Bounds on ground-state correlations in the Hubbard model on the chain at n = 1

Spin-½ electrons move on an infinite one-dimensional lattice. The bonds are j–(j+1). Each site has two bonds.

  H = −Σ_bonds t T_ij + Σ_sites (U/2) q_i²,

with T_ij = Σ_σ (c†_iσ c_jσ + h.c.) and q_i = n_i − 1. Here t = 1 and U = 3. There is n = 1 electron per site, and e is the ground-state energy per site. What can be proved about ⟨q_0²⟩ and ⟨T_01⟩ and about other local means, in any ground state averaged over the translations and point symmetries of H?

Bounds and proved ranges are rounded outwards (lower ends down, upper ends up). Percentages and ratios come from the printed numbers.

Averaging also over spin rotations and the particle–hole symmetry changes none of the means bounded here. The state's expectation values (moments) have the given density, and obey four more kinds of constraint. Minimizing and maximizing a mean over all symmetric moments that do so is a semidefinite program, whose dual certifies the range.

Positivity: ⟨O†O⟩ ≥ 0 for every O on one bond, and for all linear combinations of the following. Operators are taken from windows: those of radius 0 to 7, counted in bonds, around the sites 0 1 2 3 4 hold 5, 7, 9, 11, 13, 15, 17 and 19 sites. The largest supplies c_i; b_i. That of radius 6 supplies S_i; {n_i, n_i²}; c_i c_i; c†_i c_j; c_i c_j; q_i c_j; S_i c_j; c†_i c_j c_j; S_i S_j. Here a pair i, j is a bond; b_iσ = (2n_i,−σ − 1)c_iσ; S is the spin. Adjoints and all spin components are included. Positivity is also imposed for all O on the sites 0 1 2 3. These involve 743 moments and give e ≥ −0.7099.

Energy: a ground state lies below every trial state. Uncorrelated sites, filled at random so as to minimize just the on-site terms, have energy 0. A Hartree–Fock state in a doubled cell (local spins up to 0.31, hardly any net spin) gives e ≤ −0.5950. Matrix-product states of bond dimension 16, 40 and 100 give e ≤ −0.6870, −0.6898 and −0.6900. So the moments' energy is held below −0.6900.

Stationarity: ⟨[H, O]⟩ = 0 for every number-conserving O. A search among O of low degree gave eleven independent equations with no new moments, raising the bound to −0.7095. An example follows. We write P_ij = c†_i↑ c†_i↓ c_j↓ c_j↑ + h.c., X_ij = Σ_σ (c†_iσ c_jσ + h.c.)(n_i,−σ − ½), Y_ij = Σ_σ (c†_iσ c_jσ + h.c.)(n_i,−σ − n_j,−σ)², S_ij = ½ c†_i σ c_j + h.c. (σ being the Pauli matrices) and R_kij = c†_k↑ c†_k↓ (c_i↓ c_j↑ + c_j↓ c_i↑) + h.c.
O = Σ_σ (n_i,−σ − ½) c†_iσ c_jσ − h.c., with i = 2, j = 1, gives after merging equivalent terms
  −1 + 2⟨q_1²⟩ − ⟨q_1 q_2⟩ + 4⟨S_1·S_2⟩ + 2⟨P_12⟩ + 1.5⟨Y_12⟩ + ⟨X_02⟩ − 0.5⟨q_2 T_13⟩ + 2⟨S_2·S_13⟩ + ⟨R_213⟩ = 0.
From the best trial state's unrounded means these terms are about −1.00, 0.54, 0.11, −1.12, 0.22, 1.32, 0.04, 0.12, −0.47 and 0.24, which cancel to two decimals. Without stationarity, the moments found at the lowest and highest ⟨q_0²⟩ make it −0.50 and 0.45.

Stability: the state is a ground state of H − μN for some chemical potential μ, so ⟨O†[H − μN, O]⟩ ≥ 0. This is imposed for linear combinations of one-site operators from the window of radius 6. Particle–hole symmetry allows μ = 0, so they may add or remove particles. For Hermitian O it is the sum rule ⟨[O, [H, O]]⟩ ≥ 0:
  O = q_0 gives 2⟨T_01⟩ ≥ 0.

The table has the proved ranges as constraints are added, and then as some are weakened again.
constraints | ⟨q_0²⟩ | ⟨T_01⟩ | seconds
single bonds and energy | 0.035 to 0.728 | 0.743 to 2.000 | <0.1
positivity and energy | 0.194 to 0.343 | 0.981 to 1.205 | 8
+ stationarity | 0.239 to 0.311 | 1.048 to 1.156 | 8
+ stability | 0.239 to 0.311 | 1.048 to 1.156 | 8
all four, with the mean-field ceiling −0.5950 | 0.189 to 0.354 | 0.878 to 1.175 | 8
no energy ceiling | 0.068 to 0.354 | 0.227 to 1.175 | 7
no energy ceiling and no stability | 0.000 to 1.000 | −1.178 to 1.176 | 5
For ⟨q_0²⟩, stationarity narrows the range by 52%. With no ceiling it is 4.0 times as wide, and there stability cuts 71% of the range. For ⟨T_01⟩, stationarity narrows the range by 52%. With no ceiling it is 8.8 times as wide, and there stability cuts 60% of the range.

With all constraints, the proved ranges are these, beside uncertified values.
mean | bonds apart | proved range | best trial state | mean field
⟨q_0²⟩ | 0 | 0.239 to 0.311 | 0.268 | 0.307
⟨T_01⟩ | 1 | 1.048 to 1.156 | 1.092 | 1.056
⟨T_03⟩ | 3 | −0.399 to −0.165 | −0.275 | −0.192
⟨S_0·S_1⟩ | 1 | −0.306 to −0.244 | −0.279 | −0.201
⟨S_0·S_2⟩ | 2 | 0.011 to 0.126 | 0.074 | 0.098
⟨S_0·S_3⟩ | 3 | −0.225 to 0.035 | −0.073 | −0.100
⟨S_0·S_4⟩ | 4 | −0.144 to 0.207 | 0.044 | 0.097
⟨q_0 q_1⟩ | 1 | −0.131 to −0.098 | −0.111 | −0.139
⟨q_0 q_2⟩ | 2 | −0.037 to 0.007 | −0.012 | −0.008
⟨q_0 q_3⟩ | 3 | −0.066 to 0.056 | −0.006 | −0.005
⟨q_0 q_4⟩ | 4 | −0.066 to 0.063 | −0.002 | −0.001
⟨P_01⟩ | 1 | 0.101 to 0.124 | 0.111 | 0.139
⟨P_02⟩ | 2 | −0.032 to 0.004 | −0.012 | −0.008
⟨P_03⟩ | 3 | −0.050 to 0.064 | 0.006 | 0.005

The sign of the spin correlation is antiferromagnetic for ⟨S_0·S_1⟩, and ferromagnetic for ⟨S_0·S_2⟩, and left open for ⟨S_0·S_3⟩ and ⟨S_0·S_4⟩. The ranges exclude the mean-field value of ⟨S_0·S_1⟩, ⟨q_0 q_1⟩ and ⟨P_01⟩. The energy itself is known to 2.8% of the 0.6900 gained over the uncorrelated sites: −0.7095 ≤ e ≤ −0.6900.